Which solvable potential comes closest to the cosh potential?

In the continuum in three dimensions, H = −∇² + V(r) (ħ = 1, mass ½), with V(r) = 8 cosh(r). With n radial nodes, bound the levels (n = 1, ℓ = 2), (n = 2, ℓ = 1), (n = 0, ℓ = 4) and (n = 2, ℓ = 3) by pointwise comparison with solvable potentials. Errors, in brackets, are relative to the kinetic energy.

Bounds are rounded outwards (lower ones down, upper ones up). Errors and the gap come from the printed numbers.

Let U be V plus the centrifugal term. If U − W ≥ c everywhere, min–max puts each level above c plus W's level, and U − W ≤ c puts it below. Each c is proved in interval arithmetic, for rounded parameters. Only some of the forms tried are listed. On each side the last is the best, leaving aside any that barely improves on a simpler one. Errors are measured from the middle of the node count's interval.

For n = 1, ℓ = 2, U = 8 cosh(r) + 6/r², and a validated node count gives 33.126 < E < 33.127, with a kinetic energy near 14.0.
- The oscillator form, W = s(s − 1)/r² + b²r², has the level b(4n + 2s + 1). With s = 3 and b = 2.39: W = 6/r² + 5.7121r² and U − W ≥ 5.966, tightest at r ≈ 1.5. Adding 2.39·11 ≈ 26.290 gives E ≥ 32.25 (6.3%).
- From below, the search found no gain from moving s away from 3 in the oscillator form.
- The trigonometric Rosen–Morse form, W = s(s − 1)α²/sin²(αr) − bα cot(αr), has the level −b²/(2n + 2s)² + α²(n + s)² inside a wall at π/α. With α = 1, s = 3.88 and b = 13.8: W = 11.1744/sin²(r) − 13.8 cot(r) and U − W ≤ 11.818, tightest at r ≈ 0.75 and 1.9. Adding 4.88² − (13.8/9.76)² ≈ 21.815 gives E ≤ 33.64 (3.7%).
The gap is 9.9%. This is how far the two best curves lie from U:
r | 0.48 | 0.73 | 1.5 | 1.9 | 2.2
probability inside r | 2% | 15% | 47% | 84% | 97%
oscillator, below | 1.66 | 1.22 | 0.001 | 0.76 | 2.93
trigonometric Rosen–Morse, above | 2.73 | 0.04 | 0.58 | 0.01 | 1.17

For n = 2, ℓ = 1, U = 8 cosh(r) + 2/r², and a validated node count gives 38.49 < E < 38.50, with a kinetic energy near 17.2.
- Oscillator, with s = 2 and b = 2.46: W = 2/r² + 6.0516r² and U − W ≥ 5.12, tightest at r ≈ 1.6. Adding 2.46·13 ≈ 31.98 gives E ≥ 37.1 (8.1%).
- Trigonometric Rosen–Morse, with α = 1.1, s = 2.66 and b = 9.64: W = 5.342876/sin²(1.1r) − 10.604 cot(1.1r) and U − W ≤ 14.78, tightest at r ≈ 0.50 and 1.9. Adding 5.126² − (9.64/9.32)² ≈ 25.21 gives E ≤ 40.0 (8.8%).

For n = 0, ℓ = 4, U = 8 cosh(r) + 20/r², and a validated node count gives 32.637 < E < 32.638, with a kinetic energy near 13.5.
- Oscillator, with s = 5 and b = 2.39: W = 20/r² + 5.7121r² and U − W ≥ 5.966, tightest at r ≈ 1.5. Adding 2.39·11 ≈ 26.290 gives E ≥ 32.25 (2.9%).
- The Morse form, W = α²b²(e^(−2α(r − s)) − 2e^(−α(r − s))), has the level −α²(b − n − ½)² if b > n + ½, on the whole line, which only lowers it. With α = 0.51, s = 1.39 and b = 19.9: W = 103.002201[e^(−1.02(r − 1.39)) − 2e^(−0.51(r − 1.39))] and U − W ≥ 130.262, tightest at r ≈ 1.1. Adding −(0.51·19.4)² ≈ −97.891 gives E ≥ 32.37 (2.0%).
- Trigonometric Rosen–Morse, with α = 0.89, s = 6.04 and b = 19.2: W = 24.11279136/sin²(0.89r) − 17.088 cot(0.89r) and U − W ≤ 6.369, tightest at r ≈ 1.2 and 1.8. Adding 5.3756² − (19.2/12.08)² ≈ 26.371 gives E ≤ 32.74 (0.76%).

For n = 2, ℓ = 3, U = 8 cosh(r) + 12/r², and a validated node count gives 49.142 < E < 49.143, with a kinetic energy near 23.7.
- Oscillator, with s = 4 and b = 2.57: W = 12/r² + 6.6049r² and U − W ≥ 3.45, tightest at r ≈ 1.8. Adding 2.57·17 ≈ 43.69 gives E ≥ 47.1 (8.6%).
- Morse, with α = 0.47, s = 1.27 and b = 26.1: W = 150.479289[e^(−0.94(r − 1.27)) − 2e^(−0.47(r − 1.27))] and U − W ≥ 170.61, tightest at r ≈ 0.75 and 2.2. Adding −(0.47·23.6)² ≈ −123.03 gives E ≥ 47.5 (6.9%).
- Trigonometric Rosen–Morse, with α = 0.89, s = 5.1 and b = 20.8: W = 16.562811/sin²(0.89r) − 18.512 cot(0.89r) and U − W ≤ 12.158, tightest at r ≈ 0.85 and 2.2. Adding 6.319² − (20.8/14.2)² ≈ 37.784 gives E ≤ 49.95 (3.4%).

By these comparisons, the step from (n = 0, ℓ = 4) up to (n = 1, ℓ = 2) is between −0.5 and 1.3, which leaves their order open.